He⁺ in a spherical cavity with a screening cloud: hypervirial bounds

In atomic units, H = −½∇² − 2/r + 3 − 4r² acts in the 3D continuum region r < 0.5, with ψ = 0 at r = 0.5. The terms after the first two are the potential of a uniform cloud of charge −1 that fills the ball. Use moments of the density to locate E, the lowest level with ℓ = 1, and its force on the wall at r = R = 0.5, meaning −∂E/∂R at fixed potential. Levels are counted within that sector.

Bounds, including intermediate ones, are rounded outwards (lower ones down, upper ones up), and the e at which the search starts is rounded down. Gaps come from the printed numbers.

With r = ½x and e = ½E, u = r × (radial function) obeys −u″ + Qu = eu, where Q = 2/x² − 2/x + 3/2 − ½x². Let ∫u² dx = 1 and w = u′(1)². For g(0) = 0, the commutator with g∂ + ∂g gives ⟨Dg⟩ = g(1)w, where Dg = ½g‴ + 2(e − Q)g′ − Q′g. So
  g = x: w = 2e + 2⟨1/x⟩ − 3 + 2⟨x²⟩
  g = x²: w = 4e⟨x⟩ − 4⟨1/x⟩ + 6 − 6⟨x⟩ + 3⟨x³⟩
  g = x³: w = 6e⟨x²⟩ − 5 + 10⟨x⟩ − 9⟨x²⟩ + 4⟨x⁴⟩
  g = x⁴: w = 8e⟨x³⟩ + 14⟨x²⟩ − 12⟨x³⟩ + 5⟨x⁵⟩
  g = x⁵: w = 10e⟨x⁴⟩ + 14⟨x²⟩ + 18⟨x³⟩ − 15⟨x⁴⟩ + 6⟨x⁶⟩
  g = x⁶: w = 12e⟨x⁵⟩ + 40⟨x³⟩ + 22⟨x⁴⟩ − 18⟨x⁵⟩ + 7⟨x⁷⟩
  g = x⁷: w = 14e⟨x⁶⟩ + 81⟨x⁴⟩ + 26⟨x⁵⟩ − 21⟨x⁶⟩ + 8⟨x⁸⟩
  g = x⁸: w = 16e⟨x⁷⟩ + 140⟨x⁵⟩ + 30⟨x⁶⟩ − 24⟨x⁷⟩ + 9⟨x⁹⟩
If Dg > 0 inside and g(1) ≤ 0, the two sides have opposite signs, so no level has that e. Dg is linear in e, so checking two energies excludes all between. The windows below are placed knowing the levels, from local-energy bounds.

The terms 3 − 4r² are at least 2. Removing the wall at r = 0.5 lowers every level, to the Coulomb level n = 1 + 1 = 2, so E ≥ −2²/(2·2²) + 2 = 1.500. The search therefore starts at e = 0.

g = x − 3x² + 2x³ has g(1) = 0 and
  x·Dg = e(2x − 12x² + 12x³) + 14 − 31x + 38x² − 16x³ − 9x⁴ + 8x⁵.
At e = 0 that is 14 − 31x + 38x² − 16x³ − 9x⁴ + 8x⁵, whose coefficients of x^j(1 − x)^(5 − j) are 14, 39, 54, 52, 19, 4.
At e = 8 that is 14 − 15x − 58x² + 80x³ − 9x⁴ + 8x⁵, which stays above 0.85 on 0 < x < 1, coming closest near x = 0.60.
This excludes 0 ≤ e ≤ 8.

g = x − 4x³ + 3x⁴ has g(1) = 0 and
  x·Dg = e(2x − 24x³ + 24x⁴) + 2 + 17x − 40x² + 80x³ − 36x⁴ − 16x⁵ + 15x⁶.
At e = 8 that is 2 + 33x − 40x² − 112x³ + 156x⁴ − 16x⁵ + 15x⁶, which stays above 1.9 on 0 < x < 1, coming closest near x = 0.
At e = 10 that is 2 + 37x − 40x² − 160x³ + 204x⁴ − 16x⁵ + 15x⁶, which stays above 0.88 on 0 < x < 1, coming closest near x = 0.64.
This excludes 8 ≤ e ≤ 10.

g = x + 5x³ − 25x⁴ + 29x⁵ − 10x⁶ has g(1) = 0 and
  x·Dg = e(2x + 30x³ − 200x⁴ + 290x⁵ − 120x⁶) + 2 − 28x + 50x² + 13x³ + 422x⁴ − 635x⁵ + 55x⁶ + 174x⁷ − 70x⁸.
At e = 10 that is 2 − 8x + 50x² + 313x³ − 1578x⁴ + 2265x⁵ − 1145x⁶ + 174x⁷ − 70x⁸, which stays above 1.7 on 0 < x < 1, coming closest near x = 0.06.
At e = 13 that is 2 − 2x + 50x² + 403x³ − 2178x⁴ + 3135x⁵ − 1505x⁶ + 174x⁷ − 70x⁸, which stays above 0.23 on 0 < x < 1, coming closest near x = 0.66.
This excludes 10 ≤ e ≤ 13.

g = x − 20x³ − 194x⁴ + 1090x⁵ − 1904x⁶ + 1406x⁷ − 379x⁸ has g(1) = 0 and
  x·Dg = e(2x − 120x³ − 1552x⁴ + 10900x⁵ − 22848x⁶ + 19684x⁷ − 6064x⁸) + 2 + 97x − 200x² + 12726x³ − 54212x⁴ + 55568x⁵ + 16798x⁶ − 34356x⁷ − 4232x⁸ + 11248x⁹ − 3411x¹⁰.
At e = 27 that is 2 + 151x − 200x² + 9486x³ − 96116x⁴ + 349868x⁵ − 600098x⁶ + 497112x⁷ − 167960x⁸ + 11248x⁹ − 3411x¹⁰, which stays above 1.6 on 0 < x < 1, coming closest near x = 0.70.
At e = 35 that is 2 + 167x − 200x² + 8526x³ − 108532x⁴ + 437068x⁵ − 782882x⁶ + 654584x⁷ − 216472x⁸ + 11248x⁹ − 3411x¹⁰, which stays above 1.9 on 0 < x < 1, coming closest near x = 0.
This excludes 27 ≤ e ≤ 35.

Local-energy bounds show that the lowest level is the only one between e = 13 and 27, with the next Δ ≈ 38.5 higher. For each degree of g, linear programs extend chains of excluded windows inwards from those two values until the steps become small, each aimed part of the way to the known level and checked exactly. On what is left, any g with g(1) = 1 puts w between the extremes of Dg.
degree | new windows | e ≥ | e ≤ | gap/Δ | w ≥ | w ≤ | seconds
4 | 0 | 13 | 27 | 0.36 | 27 | 57 | 0.06
6 | 3 | 15 | 27 | 0.31 | 31 | 56 | 0.1
8 | 11 | 17.50 | 18.18 | 0.018 | 36.5 | 37.9 | 0.3
10 | 16 | 17.746 | 17.780 | 8.8e-4 | 37.005 | 37.071 | 0.5
12 | 16 | 17.76398 | 17.76481 | 2.2e-5 | 37.0400 | 37.0417 | 0.7
The best of these give 35.5279 ≤ E ≤ 35.5297, and the force w/(2R³) = w/0.25 lies between 148.1600 and 148.1668.

The eigenfunction has e ≈ 17.76, ⟨1/x⟩ ≈ 1.892, ⟨x⟩ ≈ 0.5823 and ⟨x²⟩ ≈ 0.3643 (uncertified), so the first relation reads w ≈ 35.52 + 3.78 − 3.00 + 0.73 ≈ 37.0.